Local-energy lower bounds in the S sector of a bulk trion X⁻ with masses 2 : 1 : 8

Particles 1 and 2 are electrons from different bands, with masses 2 and 1, and 3 is a hole of mass 8. They move in a continuous medium with parabolic bands and 1/r potentials. With ħ = e²/ε = 1,
H = p₁²/4 + p₂²/2 + p₃²/16 − 1/r₁ − 1/r₂ + 1/r₁₂,
where r₁ and r₂ are measured from particle 3 and p₃ = −p₁ − p₂.
The S sector has L = 0 and even parity. Its continuum starts at E∞ = −0.8, the 1s energy of the exciton (1, 3), whose reduced mass is 1.6. Bound the bottom E₁ of its spectrum from below without knowing any higher level, with gaps relative to |E∞|.

Bounds are rounded outwards (lower ones down, upper ones up). Gaps come from the printed numbers, as does the final percentage, which is rounded up.

Barta's inequality. Take φ = exp(−S), which needn't be normalizable. Writing ψ = φf gives ⟨H⟩ = ∫ |φ|² Σᵢ|∇ᵢf|²/(2mᵢ) + ⟨Hφ/φ⟩, so E₁ is at least the infimum of the local energy Hφ/φ = V + Σᵢ(ΔᵢS − |∇ᵢS|²)/(2mᵢ). The poles of the potential V cancel if S's slope in each distance is exactly that pair's reduced mass times its attraction, here 1.6 × 1, (8/9) × 1 and −(2/3) × 1. That gives S₀ = 1.6r₁ + (8/9)r₂ − (2/3)r₁₂ and, with θᵢ the angle at particle i,
Hφ/φ = −71/45 + (8/15) cos θ₁ + (16/27) cos θ₂ − (8/45) cos θ₃.
This is least on a straight line, since a stationary triangle would need all three cosines' coefficients to share a strict sign. With particle 1, 2 or 3 in the middle it is −229/135, −49/27 or −37/135, so E₁ ≥ −49/27. Dropping the repulsion and p₃² gives −1.5, which is better. From above, 126 Hylleraas terms reach only −0.79994191, so the bound is E₁ ≤ E∞ ≤ −0.80000000.

Cubic corrections. Take S = S₀ + P/(ℓ² + r₁² + r₂²) with ℓ = 2, where the cubic P leaves those slopes unchanged wherever two particles meet. Hφ/φ is concave in P, so the best P solves a convex problem. Its terms were dropped one at a time, always the one least missed on a sample of triangles. The table admits them in the reverse order, and gives the best bound so far:
term added | E₁ ≥ | gap/|E∞|
r₁(r₂² − r₁₂²) | −49/27 | 1.3
r₁₂² | −1.699 | 1.1
r₂(r₁² − r₁₂²) | −1.432 | 0.79
r₁³ | −1.384 | 0.73
r₂³ | −1.173 | 0.47
r₁₂³ | −1.158 | 0.45
[r₁r₂(r₁ + r₂ − r₁₂) + r₁₂(r₁² + r₂²)/2] | −1.024 | 0.28
r₂² | −1.014 | 0.27
r₁² | −0.986 | 0.23
r₁₂(r₁² − r₂²) | −0.986 | 0.23
With all the terms, ℓ = 0.3 gives −1.131, ℓ = 0.8 gives −1.055, ℓ = 4 gives −1.017 and ℓ = 10 gives −1.279.

Certificates. Clearing denominators turns Hφ/φ − E into a polynomial of degree 11, and its Bernstein coefficients are checked to be nonnegative on boxes of size and shape that cover all triangles, however large. With P's coefficients rounded, which can cost a little,
P = 0.89r₁₂² − 0.32r₁(r₂² − r₁₂²) − 0.28r₂(r₁² − r₁₂²) proves E₁ ≥ −1.434;
P = 0.78r₁₂² − 0.41r₁³ − 0.39r₂³ − 0.13r₁(r₂² − r₁₂²) − 0.22r₂(r₁² − r₁₂²) proves E₁ ≥ −1.185;
P = 0.917r₁² + 0.854r₂² + 0.43r₁₂² − 0.868r₁³ − 0.811r₂³ − 0.336r₁₂³ − 0.53r₁(r₂² − r₁₂²) − 0.658r₂(r₁² − r₁₂²) + 0.631[r₁r₂(r₁ + r₂ − r₁₂) + r₁₂(r₁² + r₂²)/2] proves E₁ ≥ −0.987. On a few triangles, the local energy of S₀ compares as follows with that for the last P, whose three parts use the unrounded slopes:
r₁, r₂, r₁₂ | Hφ/φ for S₀ | S's three slopes | V | terms linear in S | quadratic term | Hφ/φ
0.7, 1.4, 1.4 | −0.97 | 1.61, 0.684, −0.201 | −1.43 | 1.58 | −0.98 | −0.83
0.7, 3.5, 2.8 | −1.70 | 1.62, 0.0844, 0.0474 | −1.36 | 1.46 | −0.80 | −0.70
0.7, 3.5, 4.2 | −0.27 | 1.70, 0.209, −0.0235 | −1.48 | 1.51 | −0.86 | −0.83
1.4, 0.7, 0.7 | −1.81 | 1.27, 0.901, −0.365 | −0.714 | 1.208 | −1.300 | −0.806
1.4, 2.1, 2.8 | −0.65 | 1.42, 0.507, −0.0347 | −0.833 | 0.586 | −0.724 | −0.971
1.4, 7, 7 | −0.96 | 1.65, −0.0224, 0.0865 | −0.71 | 0.72 | −0.86 | −0.85
2.1, 2.8, 3.5 | −0.78 | 1.24, 0.373, 0.0413 | −0.55 | 0.29 | −0.59 | −0.85
3.5, 1.4, 2.8 | −1.39 | 0.727, 0.913, −0.0383 | −0.64 | 0.76 | −0.69 | −0.57

What holds the cubic bound down at ℓ = 2. The dual optimum (uncertified) is a distribution over the triangles where Hφ/φ is least. Each row merges nearby triangles and shows the heaviest:
weight | r₁, r₂, r₁₂
55% | 1.29, 2.24, 3.07
18% | infinitely large, as 1.00 : 1.00 : ≈ 0 (flat)
12% | ≈ 0, 1.84, 1.84 (flat)
8% | 0.665, 0.665, ≈ 0 (flat)
4% | infinitely large, as 1.00 : ≈ 0 : 1.00 (flat)
3% | 1.40, ≈ 0, 1.40 (flat)
< 1% | all others

Higher degrees. Take S = S₀ + P/(ℓ² + r₁² + r₂²)ⁿ, with P of degree 2n + 1 and ℓ from a coarse scan:
n | coefficients | ℓ | E₁ ≥ | gap/|E∞| | seconds
1 | 10 | 2 | −0.986 | 0.23 | 0.7
2 | 40 | 2 | −0.80501 | 0.0063 | 5
3 | 98 | 2 | −0.80000802 | 1.0e-5 | 70
At n = 3 the search stopped at its tolerance, 1e-5 of the energy.
So −0.80000802 ≤ E₁ ≤ −0.80000000. That doesn't decide whether electron 2 binds, but any binding is under 0.0011% of |E∞|.